Quantum bond vibrations in a C₁₄H₁₂ skeleton with one five-membered ring and one six-membered ring

In a Su–Schrieffer–Heeger model without Coulomb terms, 14 π electrons in all, each of spin ½, move on 14 carbon atoms, bonded along 1–2–3–4–5–6–7–8–9–10–11–12–13–9, 4–14, 5–10. The one-electron matrix h has −t on each of the 15 bonds, and each t is the coordinate of its own untruncated oscillator, with the potential (t − 1)²/κ and the quantum ω. In units of an unstrained bond's hopping, κ = 1 and ω = 0.05. Enclose the ground energy E, counted from the free oscillators' zero-point energy.

Bounds are rounded outwards (lower ones down, upper ones up), and both terms of a bond's energy are rounded so as to lower it. The tables' gaps come from the printed numbers.

At t = 1, det(x + h) = x(x¹³ − 15x¹¹ + 85x⁹ − 2x⁸ − 232x⁷ + 16x⁶ + 319x⁵ − 42x⁴ − 206x³ + 42x² + 47x − 12). The occupied Hückel levels are −2.411, −1.909, −1.519, −1.298, −0.884, −0.721, −0.273, which before rounding give −18.029. A Lewis structure that doubles 2–3, 4–5, 6–7, 8–9, 10–11, 12–13, at t = 2, gives E ≤ −6·3 = −18.

At any geometry the electrons' energy is at least −tr|X|, with X = h − μ, and tr|X| ≤ tr(A + XA⁻¹X)/2 for every matrix A > 0. That is quadratic in the t's, so H lies above a set of softened harmonic oscillators. For μ = 0 and a diagonal A, each atom adds −A/2. A bond gains −ct², with c the mean of 1/A on its two atoms, and its ground energy is −c/(1 − κc) + (ω/2)(√(1 − κc) − 1).
A = 2.5, as in McClelland's bound, gives E ≥ −14·1.25 − 15(0.6667 + 0.0057) = −27.586. Better, take A = 1.9 on the two atoms with one bond, 2.4 on the eight atoms with two bonds and 2.8 on the four atoms with three bonds:
one bond of type 1–2: c = 215/456, 1 − κc = 241/456, energy −0.8922 − 0.0069
one bond of type 1–3: c = 235/532, 1 − κc = 297/532, energy −0.7913 − 0.0064
five bonds of type 2–2: c = 5/12, 1 − κc = 7/12, energy −0.7143 − 0.006
five bonds of type 2–3: c = 65/168, 1 − κc = 103/168, energy −0.6311 − 0.0055
three bonds of type 3–3: c = 5/14, 1 − κc = 9/14, energy −0.5556 − 0.005
So E ≥ −(2·1.9 + 8·2.4 + 4·2.8)/2 − 1·0.8991 − 1·0.7977 − 5·0.7203 − 5·0.6366 − 3·0.5606 = −27.2631.

From above, relaxing the bonds to t = 1 + κp, with p the bond order, moves the levels to −3.76, −3.02, −2.53, −2.14, −1.56, −1.11, −0.53, at an elastic cost of 5.651. From the unrounded levels, that determinant gives E ≤ −23.639, and mixing in states with one phonon and one electron–hole pair gives E ≤ −23.671 (30 ms). The unrounded levels' HOMO–LUMO gap goes from 0.273 to 0.527. The tables give upper minus lower bound relative to the upper bound's gain over Hückel, here 5.642. The choice A = |X|, with μ at the Fermi level, makes the inequality exact at one geometry. At the relaxed one its diagonal is 1.56, 2.34, 1.75, 2.56, 2.38, 2.11, 2.18, 2.11, 2.41, 2.38, 1.95, 2.15, 1.95, 1.46. The first two rows are worked above, and the last bound is a separate certificate with a full matrix A.
A | E ≥ | gap
a number | −27.586 | 69%
by number of bonds | −27.2631 | 64%
|X| with every t ≈ 1.60 | no bound: the oscillators are unstable | undefined
|X| at the relaxed geometry | no bound: the oscillators are unstable | undefined
optimized (0.4 s) | −23.957 | 5.1%

The optimized A leaves frequencies of 0.05, 0.06, 0.22, 0.31, 0.43, 0.46, 0.59, 0.63, 0.66, 0.71, 0.73, 0.75, 0.76, 0.78, 0.80 times ω. Against the determinant it loses 0.318, 44% of that in the potential's minimum and 56% in zero-point energy, while the phonon admixture gains 0.032. Uncertified:
bonds | Hückel p | relaxed t | mean t in the lower bound
1–2 | 0.78 | 1.81 | 1.80
2–3 | 0.59 | 1.55 | 1.55
3–4 | 0.53 | 1.52 | 1.50
4–5 | 0.38 | 1.30 | 1.31
4–14 | 0.73 | 1.78 | 1.77
5–6 | 0.67 | 1.73 | 1.66
5–10 | 0.51 | 1.49 | 1.53
6–7 | 0.61 | 1.55 | 1.61
7–8 | 0.71 | 1.76 | 1.69
8–9 | 0.55 | 1.52 | 1.57
9–10 | 0.49 | 1.50 | 1.50
9–13 | 0.56 | 1.58 | 1.50
10–11 | 0.58 | 1.59 | 1.52
11–12 | 0.65 | 1.65 | 1.64
12–13 | 0.66 | 1.66 | 1.66

one change | range of relaxed t | E ≥, relaxed A | E ≥, optimized A | E ≤ | gap
ω = 0.03 | as above | unstable | −23.886 | −23.658 | 4.1%
ω = 0.3 | as above | unstable | −24.758 | −23.811 | 16%
ω = 0.5 | as above | unstable | −25.310 | −23.904 | 24%
ω = 1 | as above | unstable | −26.535 | −24.092 | 40%
κ = 0.1 | 1.04 to 1.08 | −18.615 | −18.614 | −18.590 | 4.3%
κ = 0.2 | 1.07 to 1.16 | −19.201 | −19.199 | −19.153 | 4.1%
κ = 0.3 | 1.11 to 1.24 | −19.789 | −19.784 | −19.716 | 4.0%
κ = 1.2 | 1.35 to 1.98 | unstable | −25.189 | −24.806 | 5.7%
κ = 1.5 | 1.41 to 2.24 | unstable | −27.063 | −26.515 | 6.5%